Bounds along a uniform stretch of LiH₃⁴⁺ (line)

Two electrons move in the continuum around fixed nuclei: Li, H(1), H(2) and H(3) lie on a line in that order, with spacing R. In atomic units Ĥ = h₁ + h₂ + 1/r₁₂ + 8/R, with h = −∇²/2 − 3/r_Li − 1/r_H(1) − 1/r_H(2) − 1/r_H(3), and the last term of Ĥ is the Coulomb energy among the centres. A third electron is also added, with its own h and repulsions. The point group is C∞v, of whose rotations about the z axis only multiples of 45° are used to sort the states. Enclose the lowest singlet, triplet, doublet and quartet at R = 0.8, 1.5 and 2.5, and the two-electron levels between those sizes.

Bounds are rounded outwards (lower ones down, upper ones up), with a²L rounded down and the tangents' coefficients up. Gaps come from the printed numbers.

Certified lower bounds on the lowest few levels of h are:

R | 1σ | 2σ | 3σ | 1π
0.8 | −6.880 | −4.296 | −2.824 | −2.900
1.5 | −5.739 | −3.143 | −2.456 | −2.254
2.5 | −5.251 | −2.325 | −1.892 | −1.841

The electrons' repulsion is positive, so filling those levels gives a lower bound, called bare. Bazley's bound restores part of the repulsion, by the Cauchy–Schwarz inequality 1/r₁₂ ≥ (Q r₁₂ Q)⁻¹ on a set Q of orbital pairs. Correlated Gaussians give the upper bound. If that lies below Bazley's bound ρ on the next level of the same symmetry (or a later one, if several are treated together), their residual, weighted by the inverse kinetic energy, gives a third lower bound (Temple and Lehmann). The lowest singlet has no node and so is totally symmetric, while for other spins the lower bounds are taken over every symmetry and Gaussians are tried in the likeliest. The leading configurations' weights are uncertified. These first tables omit the Coulomb energy among the centres, and give in brackets the gap to the upper bound as a share of the trial function's mean electron repulsion W.

R | lowest singlet found | W | bare | Bazley | ρ | best enclosure
0.8 | ¹Σ⁺ (1σ)² 96% | 1.530 | −13.760 | −12.197 (8.2%) | −10.31 | [−12.0714005, −12.0713744] (0.0017%)
1.5 | ¹Σ⁺ (1σ)² 96% | 1.537 | −11.478 | −9.923 (10%) | −8.305 | [−9.76998492, −9.76997811] (0.00044%)
2.5 | ¹Σ⁺ (1σ)² 96% | 1.564 | −10.502 | −8.927 (11%) | −7.13 | [−8.75196468, −8.75195503] (0.00062%)

R | lowest triplet found | W | bare | Bazley | ρ | best enclosure
0.8 | ³Σ⁺ 1σ 2σ 98% | 0.681 | −11.176 | −10.468 (1.4%) | −9.072 | [−10.458291, −10.458181] (0.016%)
1.5 | ³Σ⁺ 1σ 2σ 93%, 1σ 3σ 6% | 0.489 | −8.882 | −8.348 (2.9%) | −7.784 | [−8.333795, −8.333598] (0.040%)
2.5 | ³Σ⁺ 1σ 2σ 88%, 1σ 3σ 11% | 0.378 | −7.576 | −7.144 (5.3%) | −6.877 | [−7.124374, −7.124034] (0.090%)

R | lowest doublet found | W | bare | Bazley | ρ | best enclosure
0.8 | ²Σ⁺ | 2.866 | −18.056 | −15.055 (5.5%) | −13.743 | [−14.9091, −14.8977] (0.40%)
1.5 | ²Σ⁺ | 2.351 | −14.621 | −12.074 (7.2%) | −11.536 | [−11.9230, −11.9038] (0.82%)
2.5 | ²Σ⁺ | 2.098 | −12.827 | −10.495 (8.5%) | −10.275 | [−10.4156, −10.3163] (4.7%)

R | lowest quartet found | W | bare | Bazley | ρ | best enclosure
0.8 | ⁴Σ⁺ | 1.851 | −14.076 | −12.073 (2.1%) | −11.815 | [−12.073, −12.034] (2.1%)
1.5 | ⁴Σ⁺ | 1.308 | −11.338 | −9.965 (2.5%) | −9.43 | [−9.9592, −9.9329] (2.0%)
2.5 | ⁴Σ⁺ | 0.916 | −9.468 | −8.470 (3.0%) | −8.174 | [−8.470, −8.4425] (3.0%)

R | triplet − singlet with Bazley's bounds | with the best
0.8 | [1.6033744, 1.738819] | [1.6130834, 1.6132195]
1.5 | [1.42197811, 1.589402] | [1.43618311, 1.43638692]
2.5 | [1.60795503, 1.802966] | [1.62758103, 1.62793068]

Scaling lengths by R turns R²Ĥ into a kinetic energy plus R times a fixed potential, so for the total energy R²E is concave. At each size a, adding the centres' unrounded energy gives totals L ≤ E ≤ U. Chords of a²L bound R²E from below, and the trial function, of kinetic energy T, gives the tangent a²T + a(U − T)R from above. U is raised by 0.0001, which covers the rounding of T for R ≥ a/2.

a | singlet [L, U] | T | a²L | tangent | halfway to the next size
0.8 | [−2.0715, −2.0712] | 7.2673 | −1.3258 | 4.6511 − 7.4708R | E(1.15) ∈ [−4.3, −2.9]
1.5 | [−4.4367, −4.4365] | 7.1599 | −9.9826 | 16.1098 − 17.3946R | E(2) ∈ [−5.59, −4.67]
2.5 | [−5.5520, −5.5518] | 7.2616 | −34.7000 | 45.3850 − 32.0335R | —

a | triplet [L, U] | T | a²L | tangent | halfway to the next size
0.8 | [−0.4583, −0.4580] | 6.5553 | −0.2934 | 4.1954 − 5.6106R | E(1.15) ∈ [−2.67, −1.71]
1.5 | [−3.0005, −3.0001] | 5.5284 | −6.7512 | 12.4389 − 12.7927R | E(2) ∈ [−3.91, −3.29]
2.5 | [−3.9244, −3.9239] | 5.1605 | −24.5275 | 32.2532 − 22.7110R | —